Two protons and four neutrons in the 0h11/2 shell with a delta force: bounds on the lowest I = 14, T = 1 level

Two protons and four neutrons occupy one j = 11/2 orbit, a finite basis of 24 states. In MeV,
H = −2 n₀ − 1.53 n₁ − 0.49 n₂ − 0.64 n₃ − 0.26 n₄ − 0.48 n₅ − 0.16 n₆ − 0.45 n₇ − 0.11 n₈ − 0.53 n₉ − 0.06 n₁₀ − 0.99 n₁₁,
where n_J counts the pairs of angular momentum J = 0, …, 11 (isospin 1 for even J, 0 for odd). The pair energies are those of an attractive contact force whose spin-triplet strength is 1.5 times its singlet strength, scaled and rounded. Bound E, the lowest of the 57 levels with total spin I = 14 and isospin T = 1.

Bounds are rounded outwards (lower ones down, upper ones up), and the certificate's collected terms down. Gaps and percentages come from the printed numbers.

⟨H⟩ depends only on the mean n_J ≥ 0, so minimizing it under any conditions that every state obeys bounds E from below. There are 6·5/2 = 15 pairs, so E ≥ 15·(−2) = −30. Written as a sum over pairs, T² fixes Y = n₀ + n₂ + n₄ + n₆ + n₈ + n₁₀ at T(T + 1)/2 + 3·6·4/8 = 10. Likewise I² fixes X = 2 n₁ + 6 n₂ + 12 n₃ + 20 n₄ + 30 n₅ + 42 n₆ + 56 n₇ + 72 n₈ + 90 n₉ + 110 n₁₀ + 132 n₁₁ at I(I + 1) + 6·4·j(j + 1) = 210 + 858 = 1068. These sum rules give −17.755, at n₀ = 346/55, n₁₀ = 204/55 and n₁₁ = 5.

The square of the rank-k multipole operator (k = 2, …, 11) can't be negative. Recoupled into pairs, it is G_k = 6 + 2 Σ R_k(J) n_J ≥ 0, with R_k(J) = −12(−1)^J{11/2 11/2 J; 11/2 11/2 k} (a 6j symbol). The isovector one (k ≥ 1) is G′_k = 18 + 2 (Σ_(J even) − 3 Σ_(J odd)) R_k(J) n_J ≥ 0. The SO(5) quasi-spin Casimir gives n₀ = [(6 − v)(24 − v)/4 + t(t + 1) − 2]/12 at seniority v and reduced isospin t. State counting allows (v, t) = (4, 2), (4, 1), (4, 0) and (6, 1), with n₀ = 7/6, 5/6, 2/3 and 0, so n₀ ≤ 7/6.

Of these 22 inequalities the minimum violates eight. Each step imposes the violated one that raises the bound most. Only the closest runners-up are named, and bounds come from the unrounded minima.
1. Imposing n₀ ≤ 7/6 gives E ≥ −10.155, at n₀ = 7/6, n₁ ≈ 4.336, n₁₀ = 53/6 and n₁₁ ≈ 0.6641. In its place, G₅ (which was −8.3) would give −14.229, G₇ (which was −7.0) would give −14.243 and G₉ (which was −6.6) would give −14.317.
2. G₃ = 6 − (6006 n₀ + 4998 n₁ + 3198 n₂ + 1006 n₃ − 1058 n₄ − 2450 n₅ − 2730 n₆ − 1722 n₇ + 294 n₈ + 2358 n₉ + 2574 n₁₀ − 2178 n₁₁)/3003 is −10.6 there. Imposing G₃ ≥ 0 gives E ≥ −10.011, at n₀ = 7/6, n₂ ≈ 4.94, n₆ ≈ 0.738, n₁₀ ≈ 3.16 and n₁₁ = 5. In its place, G₅ (which was −7.1) would give −10.147, G′₁₁ (which was −6.3) would give −10.151 and G′₂ (which was −6.9) would give −10.151.
3. G′₁ = 18 − (286 n₀ − 834 n₁ + 262 n₂ − 714 n₃ + 206 n₄ − 498 n₅ + 118 n₆ − 186 n₇ − 2 n₈ + 222 n₉ − 154 n₁₀ + 726 n₁₁)/143 is −16.0 there. Imposing G′₁ ≥ 0 gives E ≥ −9.791, at n₀ = 7/6, n₁ ≈ 1.10, n₂ ≈ 2.76, n₆ ≈ 1.97, n₁₀ ≈ 4.10 and n₁₁ ≈ 3.90. In its place, G₁₁ (which was −2.3) would give −9.894.
4. G₅ = 6 − (14586 n₀ + 8466 n₁ − 102 n₂ − 5950 n₃ − 5695 n₄ − 307 n₅ + 4953 n₆ + 4269 n₇ − 2445 n₈ − 5625 n₉ + 4851 n₁₀ − 1089 n₁₁)/7293 is −1.05 there. Imposing G₅ ≥ 0 gives E ≥ −9.760, at n₀ = 7/6, n₁ ≈ 1.10, n₂ ≈ 2.67, n₆ ≈ 1.48, n₈ ≈ 1.11, n₁₀ ≈ 3.57 and n₁₁ ≈ 3.90.
Now all 22 hold. For a certificate, subtract the conditions with rounded multipliers, collect terms, and give all 15 pairs the lowest coefficient:
H ≥ H − 1.3315 (7/6 − n₀) − 0.1022 G₃ − 0.019087 G′₁ − 0.028924 G₅ − 1.0767 (Y − 10) − 0.0035854 (X − 1068)
≥ 11.91248 − 1.44478 n₀ − 1.44482 n₁ − 1.44481 n₂ − 0.76769 n₃ − 1.43951 n₄ − 0.73864 n₅ − 1.44481 n₆ − 0.71729 n₇ − 1.44481 n₈ − 0.76512 n₉ − 1.44482 n₁₀ − 1.44482 n₁₁
≥ 11.91248 − 15·1.44482 ≥ −9.760.
Leaving out one group at a time, the linear program falls to −11.109 without seniority, to −10.151 without the odd-rank G_k and to −9.894 without the G′_k, and can spare the even-rank G_k.

Trial states in this sector bound E from above. One of greatest G₂, with n_J ≈ 0.24, 0.28, 1.44, 0.62, 1.88, 0.47, 1.23, 0.40, 1.25, 0.67, 3.97, 2.57, gives E ≤ −6.373. The best I = 14, T = 1 vector in 326 determinants (30 ms), with n_J ≈ 0.86, 0.41, 0.78, 0.33, 1.37, 0.41, 1.35, 0.64, 2.05, 0.94, 3.59, 2.27, gives E ≤ −7.186. The best vector's excess of 2.574 MeV over −9.760 comes from the certificate's terms (multiplier times value in the unrounded state), led by 0.6797·0.943 for n₉ (25%), 0.72753·0.639 for n₇ (18%), 1.3315·0.305 for (7/6 − n₀) (16%), 0.70618·0.408 for n₅ (11%) and 0.1022·2.69 for G₃ (11%).

For O of the form a†a†a† (T1) or a†a†a (T2), the three-body terms of O†O + OO† ≥ 0 cancel, which leaves 61 matrix conditions on the n_J, of size ≤ 12. Step 4 violates 13, above all T2 at rank 5/2 and isospin 1/2. That one implies −62 n₀ − 45 n₁ − 10 n₂ + 47 n₃ + 72 n₄ + 37 n₅ + 2 n₆ − 2 n₇ + 34 n₈ + 33 n₉ − 24 n₁₀ + 28 n₁₁ ≥ 0, where step 4 has −84, and this cut alone gives −9.716. With all 61, a minimum (uncertified) has n_J ≈ 1.17, 1.07, 1.29, 0.00, 1.61, 0.10, 1.08, 0.00, 1.01, 0.55, 3.83, 3.29.
conditions | E ≥ | gap | time
sum rules | −17.755 | 553% | <1 ms
linear program | −9.760 | 135% | 4 ms
+ T1 | −9.760 | 135% | 50 ms
+ T2 | −9.124 | 101% | 0.1 s
Gaps to the upper bound are shares of the 1.910 MeV of binding below −5.276, the mean energy of all T = 1 states. So −9.124 ≤ E ≤ −7.186 MeV, with the lower bound from the T2 row, whose own certificate isn't printed.

Nearby spins have these numbers of levels, two lower bounds and upper bound.
I | levels | linear program | + T1, T2 | E ≤
10 | 88 | −11.006 | −10.098 | −8.752
11 | 74 | −10.040 | −9.440 | −7.603
12 | 74 | −9.954 | −9.345 | −7.699
13 | 59 | −9.861 | −9.240 | −7.095
14 | 57 | −9.760 | −9.124 | −7.186
15 | 43 | −9.209 | −8.601 | −6.835
16 | 40 | −9.538 | −8.827 | −6.931
17 | 28 | −8.972 | −8.337 | −6.798
A further trial vector, of unrestricted spin, puts the lowest T = 1 level at or below −10.646. Run on all 27 possible spins, listed or not, the linear program leaves I = 0, 2, 4, 6, 8 or 10 for it, the least bound among the rest being −10.470 at I = 3. Adding T1 and T2 proves that I = 0, the least bound among the rest being −10.645 at I = 2.